Casimir bounds for Fe₉ as a 9-site fragment of the face-centred cubic lattice

All 9 sites are Fe³⁺ (s = 5/2). H = Σ J Sᵢ·Sⱼ over 18 bonds (model values, cm⁻¹):
J = 50 on the path 1–2–…–9, 1–3, 1–4, 2–4, 2–5, 3–6, 4–6, 5–7, 5–8, 6–9, 7–9
Bound E₀, the lowest of its 1.0×10⁷ energies, by splitting H into solvable pieces.

Bounds, including those in the coupled state's steps, are rounded outwards (lower ones down, upper ones up). Gaps, the slack and its shares come from the printed numbers.

If H is a sum of pieces, E₀ is at least the sum of their lowest eigenvalues. S(A) sums the spins on the sites A, so S(A)² = Σ s(s+1) + 2Σ Sᵢ·Sⱼ. Two such spins of sizes a and b, coupled to c (written a ⊗ b → c), have S(A)·S(B) = [c(c+1) − a(a+1) − b(b+1)]/2. Images are under (2 3)(5 6)(8 9).

Minimizing each bond, E₀ ≥ −18×50×(5/2)×(5/2 + 1) = −7875. That would need S₄·S(1,2,3,5,6) = −5×8.75 = −43.75, below its minimum −33.75.

A star is a site with some of its neighbours. A linear program shares the couplings among stars:
  25 S₄·S(1,2,3,5,6) ≥ −25×(5/2)×(25/2 + 1) = −843.75
  25 S₅·S(2,4,6,7,8) ≥ −25×(5/2)×(25/2 + 1) = −843.75; likewise S₆·S(3,4,5,7,9)
  25 S₂·S(1,3,4,5) ≥ −25×(5/2)×(10 + 1) = −687.5; likewise S₃·S(1,2,4,6)
  25 S₇·S(5,6,8,9) ≥ −25×(5/2)×(10 + 1) = −687.5
  25 S₁·S(2,3,4) ≥ −25×(5/2)×(15/2 + 1) = −531.25
  25 S₈·S(5,7,9) ≥ −25×(5/2)×(15/2 + 1) = −531.25; likewise S₉·S(6,7,8)
Pairs in several pieces get their full J: 2×25 = 50 on 1–2, 1–4, 2–3, 2–4, 2–5, 4–5, 5–6, 5–7, 5–8, 7–8, 8–9 (and pairs equivalent by symmetry). So E₀ ≥ −843.75 − 2×843.75 − 2×687.5 − 687.5 − 531.25 − 2×531.25 = −6187.5. No weights do better: ⟨Sᵢ·Sⱼ⟩ = −7.5 on 1–2, 1–3, 2–3, 4–5, 4–6, 5–7, 6–7; −6.25 on 1–4, 2–4, 2–5, 3–4, 3–6, 5–6, 5–8, 6–9, 7–8, 7–9; −8.75 on 8–9 obeys all such inequalities at this energy. But it makes S(1,2,3,4)² = 35 + 2×(−3×7.5 − 3×6.25) = −47.5, below its minimum 0.

Adding triangles and tetrahedra:
  25 S(1,2,3,4)² ≥ 0
  25 S(4,5,6)² ≥ 25×(1/2)×(3/2) = 18.75
  25 S(5,7,8)² ≥ 25×(1/2)×(3/2) = 18.75; likewise S(6,7,9)²
  50 S₂·S₅ ≥ −50×(5/2)×(5/2 + 1) = −437.5; likewise S₃·S₆
  50 S₈·S₉ ≥ −50×(5/2)×(5/2 + 1) = −437.5
Subtract the squares' s(s+1) terms, 325×8.75 = 2843.75. So E₀ ≥ 18.75 + 2×18.75 − 2×437.5 − 437.5 − 2843.75 = −4100. Bicliques such as S(2,4)·S(1,3,5) gain nothing.

S(A)², S(B)² and S(A)·S(B) commute, so mixed pieces are solvable too, bonded or not:
  25 S₅·S(2,4,6,7,8) + 4.2 S(2,4,6,7,8)² is least at 5/2 ⊗ 13/2 → 4: 25×(−18.75) + 4.2×48.75 = −264 [2 images]
  25 S₂·S(1,3,4,5) + 8.3 S(1,3,4,5)² is least at 5/2 ⊗ 3 → 1/2: 25×(−10) + 8.3×12 = −150.4 [2 images]
  −8.4 S₂·S(6,7,8) + 2 S(6,7,8)² is least at 5/2 ⊗ 9/2 → 7: −8.4×11.25 + 2×24.75 = −45 [2 images]
  25 S₈·S(5,7,9) + 6.3 S(5,7,9)² is least at 5/2 ⊗ 9/2 → 2: 25×(−13.75) + 6.3×24.75 = −187.825 [2 images]
  −16.6 S₅·S(1,3) + 4.2 S(1,3)² is least at 5/2 ⊗ 4 → 13/2: −16.6×10 + 4.2×20 = −82 [2 images]
  16.8 S₁·S₄ ≥ −16.8×(5/2)×(5/2 + 1) = −147
  −16.8 S₄·S₇ ≥ −16.8×(5/2)×(5/2) = −105
  −8.4 S₄·S₈ ≥ −8.4×(5/2)×(5/2) = −52.5; likewise S₄·S₉
  −25 S₅·S₉ ≥ −25×(5/2)×(5/2) = −156.25; likewise S₆·S₈
Pairs in several pieces get their full J: 25 + 16.6 + 8.4 = 50 on 1–2, 2–4, 4–5; 16.8 + 2×16.6 = 50 on 1–4; 16.6 − 16.6 = 0 on 1–5; 2×25 = 50 on 2–3, 2–5, 5–6, 5–8, 8–9; 16.6 + 8.4 − 8.4 − 16.6 = 0 on 2–6; 8.4 − 8.4 = 0 on 2–7, 2–8, 4–8; 2×8.4 − 16.8 = 0 on 4–7; 25 + 12.6 + 8.4 + 4 = 50 on 5–7, 7–8; 12.6 + 8.4 + 4 − 25 = 0 on 5–9 (and pairs equivalent by symmetry). Subtract the squares' s(s+1) terms, 175×8.75 = 1531.25. So E₀ ≥ −2×264 − 2×150.4 − 2×45 − 2×187.825 − 2×82 − 147 − 105 − 2×52.5 − 2×156.25 − 1531.25 = −3659.2.

Any state's mean energy bounds E₀ from above. A collinear state with 2, 4, 6, 8 down frustrates 1–3, 2–4, 4–6, 5–7, 7–9 and gives −13×312.5 + 5×312.5 = −2500. In a coupled state Sᵢ acts as gᵢS(A) (projection theorem), with g = 1 at first. Joining A to B adds the energy K times the product S(A)·S(B), where K = Σ J gᵢgⱼ over the bonds between them:
  Align S(3,5,9) to 15/2: g = 1/3.
  Align S(4,7) to 5: g = 1/2.
  Align S(6,8) to 5: g = 1/2.
  S₂ with S(3,5,9), 5/2 ⊗ 15/2 → 5: product (30 − 8.75 − 63.75)/2 = −21.25, K = 2×50×(1/3) = 100/3, energy −2125/3; g scales by (8.75 − 21.25)/30 = −5/12 and 17/12.
  S(2,3,5,9) with S(6,8), 5 ⊗ 5 → 3: product (12 − 30 − 30)/2 = −24, K = 5×50×(17/36)×(1/2) = 2125/36, energy −4250/3; g scales by 1/2 and 1/2.
  S₁ with S(2,3,5,6,8,9), 5/2 ⊗ 3 → 11/2: product (35.75 − 8.75 − 12)/2 = 7.5, K = 50×(−5/24) + 50×(17/72) = 25/18, energy 125/12; g scales by (8.75 + 7.5)/35.75 = 5/11 and 6/11.
  S(1,2,3,5,6,8,9) with S(4,7), 11/2 ⊗ 5 → 1/2: product (0.75 − 35.75 − 30)/2 = −32.5, K = 50×(5/11)×(1/2) + 50×(−5/44)×(1/2) + 4×50×(17/132)×(1/2) + 3×50×(3/22)×(1/2) = 4175/132, energy < −1027.93.
So E₀ ≤ −2125/3 − 4250/3 + 125/12 − 1027.93 < −3142.5, with S = 1/2.

method | certified E₀ | relative gap to −3329.9
18 bonds | ≥ −7875.0 | 136%
+ 123 stars | ≥ −6187.5 | 86%
+ 12 triangles and tetrahedra | ≥ −4100.0 | 23%
+ 22 bicliques | ≥ −4100.0 | 23%
16 pieces as above | ≥ −3659.2 | 9.9%
best mixed pieces found (0.4 s) | ≥ −3453.8 | 3.7%
SDP, ⟨O†O⟩ ≥ 0 for O linear in the spins (21 moments, <0.1 s) | ≥ −3999.9 | 20%
SDP, O quadratic (372 moments, 0.2 s) | ≥ −3378.1 | 1.4%
collinear | ≤ −2500.0 | 25%
coupled | ≤ −3142.5 | 5.6%
matrix-product state (80 multiplets kept, S = 1/2, 2 s) | ≤ −3329.9 | 0

Uncertified ⟨Sᵢ·Sⱼ⟩, averaged over images, in the matrix-product state (coupled state in brackets): −1.67 (0.10) on 1–2, −7.77 (−7.39) on 1–4, −6.76 (−7.08) on 2–3, 1.28 (−0.12) on 2–4, −6.70 (−6.38) on 2–5, −3.17 (−2.15) on 4–5, −3.87 (−5.67) on 5–6, −3.27 (−2.15) on 5–7, −5.60 (−5.67) on 5–8, −1.41 (−2.15) on 7–8, −7.10 (−5.67) on 8–9. The last split's slack, −3329.9 + 3659.2 = 329.3, divides among its pieces by how far their means in that state (from unrounded correlations) exceed their minima:
piece | mean | minimum | share with images
−8.4 S₄·S₈ | 6.5 | −52.5 | 36%
25 S₂·S(1,3,4,5) + 8.3 S(1,3,4,5)² | −119 | −150.4 | 19%
−16.6 S₅·S(1,3) + 4.2 S(1,3)² | −65.6 | −82 | 10%
25 S₈·S(5,7,9) + 6.3 S(5,7,9)² | −174 | −187.825 | 8%
−25 S₅·S₉ | −144 | −156.25 | 7%
25 S₅·S(2,4,6,7,8) + 4.2 S(2,4,6,7,8)² | −252.6 | −264 | 7%
16.8 S₁·S₄ | −130 | −147 | 5%
−8.4 S₂·S(6,7,8) + 2 S(6,7,8)² | −38.2 | −45 | 4%
−16.8 S₄·S₇ | −95 | −105 | 3%
Rounding makes the shares total 99%.